Handy–Bessis bounds for the potential 8/r³ − 4/r (three dimensions, ℓ = 0)

A particle in three dimensions has H = ½p² + V(r), with V = 8/r³ − 4/r and ħ = m = 1. Its angular momentum is ℓ = 0. The continuous spectrum starts at 0. Bound the lowest level of this sector, E₀.

Bounds, including derived ones, are rounded outwards (lower ones down, upper ones up). Widths and widening factors come from the printed numbers.

The reduced radial function u obeys −0.5u″ + Uu = Eu, with U = V, and vanishes at the origin faster than any power. The lowest state has no node, so μₜ = ∫rᵗu dr are the moments of a positive measure. For a test function h, (H − E)h = R with
  R = −0.5h″ + (−4r⁻¹ + 8r⁻³ − E)h.
At E = E₀, ∫Ru dr = 0. Taking h = rᵗ for any integer t gives
  −Eμₜ − 4μₜ₋₁ − 0.5t(t − 1)μₜ₋₂ + 8μₜ₋₃ = 0
With μ₀ = 1, in terms of E, μ₁ and μ₋₁,
  μ₋₃ = 0.125E + 0.5μ₋₁
  μ₋₄ = (16 + E + 4Eμ₁ + 4μ₋₁ + 8Eμ₋₁)/64
  μ₋₂ = 0.5 + 0.125Eμ₁
  μ₋₅ = (48 + 67E + 12Eμ₁ + 8E²μ₁ + 140μ₋₁ + 24Eμ₋₁)/512

Their Hankel matrix must be positive, also when weighted by r. Where that fails, some h has R > 0, which the integral above forbids at E₀. At E = −0.9,
  h = r³ − 14r² + 60r − 54 − 3r⁻¹ + 20r⁻²
  h″ = 6r − 28 − 6r⁻³ + 120r⁻⁴
  R = 0.9r³ − 16.6r² + 107r − 266.6 + 101.3r⁻¹ + 510r⁻² − 509r⁻³ − 84r⁻⁴ + 160r⁻⁵
R is positive for r > 0, with minimum 0.14 at r ≈ 2.65. As h > 0 too, the local energy E + R/h exceeds E, and E₀ > −0.9 (Barta).
At E = −0.63,
  h = r⁴ − 30r³ + 330r² − 1530r + 2600 − 1700r⁻¹ + 300r⁻² + 100r⁻³
  h″ = 12r² − 180r + 660 − 3400r⁻³ + 1800r⁻⁴ + 1200r⁻⁵
  R = 0.63r⁴ − 22.9r³ + 321.9r² − 2185.9r + 7188 − 8831r⁻¹ − 5251r⁻² + 21363r⁻³ − 14900r⁻⁴ + 1800r⁻⁵ + 800r⁻⁶
R is positive for r > 0, with minimum 1.0 at r ≈ 6.00. Here h changes sign at r ≈ 1.41 and 7.87. Kept only where h < 0, so that hR < 0, the test function is a trial state of energy below E, so E₀ < −0.63.
The table has the best bounds found as more moments are used, each with an exactly checked h. Diagonalization guides the search for E. The interval's width is relative to the first excitation energy in this sector, E₁ − E₀ ≈ 0.316.

moments | matrix size | E₀ | width | seconds
r⁻³ to r | 3 | ≥ −1.10 | — | 0.02
r⁻⁴ to r² | 4 | ≥ −1.10 | — | 0.02
r⁻⁵ to r³ | 5 | ≥ −0.89 | — | 0.03
r⁻⁶ to r⁴ | 6 | [−0.88, −0.67] | 0.66 | 0.07
r⁻⁷ to r⁵ | 7 | [−0.811, −0.69] | 0.38 | 0.07
r⁻⁸ to r⁶ | 8 | [−0.799, −0.743] | 0.18 | 0.09
r⁻⁹ to r⁷ | 9 | [−0.795, −0.761] | 0.11 | 0.08
r⁻¹¹ to r⁹ | 11 | [−0.785, −0.7722] | 0.041 | 0.09
r⁻¹³ to r¹¹ | 13 | [−0.7781, −0.7758] | 0.0073 | 0.1
r⁻¹⁵ to r¹³ | 15 | [−0.77664, −0.77625] | 0.0012 | 0.2
r⁻¹⁷ to r¹⁵ | 17 | [−0.77651, −0.77632] | 6.0×10⁻⁴ | 0.3
r⁻²¹ to r¹⁹ | 21 | [−0.776435, −0.776413] | 7.0×10⁻⁵ | 0.6

With moments from r⁻¹¹ to r⁹: leaving out the matrix weighted by r widens the interval to [−0.786, −0.748], by a factor of 3.0.

Let E* be the lowest level for ℓ = 1. With test functions h,
  R = −0.5h″ + (−4r⁻¹ + r⁻² + 8r⁻³ − E)h
  −Eμₜ − 4μₜ₋₁ − 0.5(t + 1)(t − 2)μₜ₋₂ + 8μₜ₋₃ = 0
  μ₋₃ = (−4 + 8E − Eμ₁ + 33μ₋₁)/64
  μ₋₄ = (4 + Eμ₁ − μ₋₁ + 2Eμ₋₁)/16
  μ₋₂ = 0.5 + 0.125Eμ₁ − 0.125μ₋₁
At E = −0.8,
  h = r³ − 16r² + 70r − 5 − 120r⁻¹ + 100r⁻²
  h″ = 6r − 32 − 240r⁻³ + 600r⁻⁴
  R = 0.8r³ − 16.8r² + 118r − 276 − 134r⁻¹ + 1115r⁻² − 440r⁻³ − 1160r⁻⁴ + 800r⁻⁵
R is positive for r > 0, with minimum 0.25 at r ≈ 2.92. Also h > 0, so E* > −0.8.
At E = −0.56,
  h = r⁴ − 30r³ + 340r² − 1680r + 3286 − 2610r⁻¹ + 700r⁻² + 100r⁻³
  h″ = 12r² − 180r + 680 − 5220r⁻³ + 4200r⁻⁴ + 1200r⁻⁵
  R = 0.56r⁴ − 20.8r³ + 305.4r² − 2232.8r + 8320.16 − 13565.6r⁻¹ + 678r⁻² + 23544r⁻³ − 22680r⁻⁴ + 5100r⁻⁵ + 800r⁻⁶
R is positive for r > 0, with minimum 0.049 at r ≈ 6.46. Here h changes sign at r ≈ 1.70 and 7.69, so E* < −0.56.
Moments from r⁻²¹ to r¹⁹ put E* in [−0.6806559, −0.680640], and E* − E₀ in [0.0957571, 0.0957950].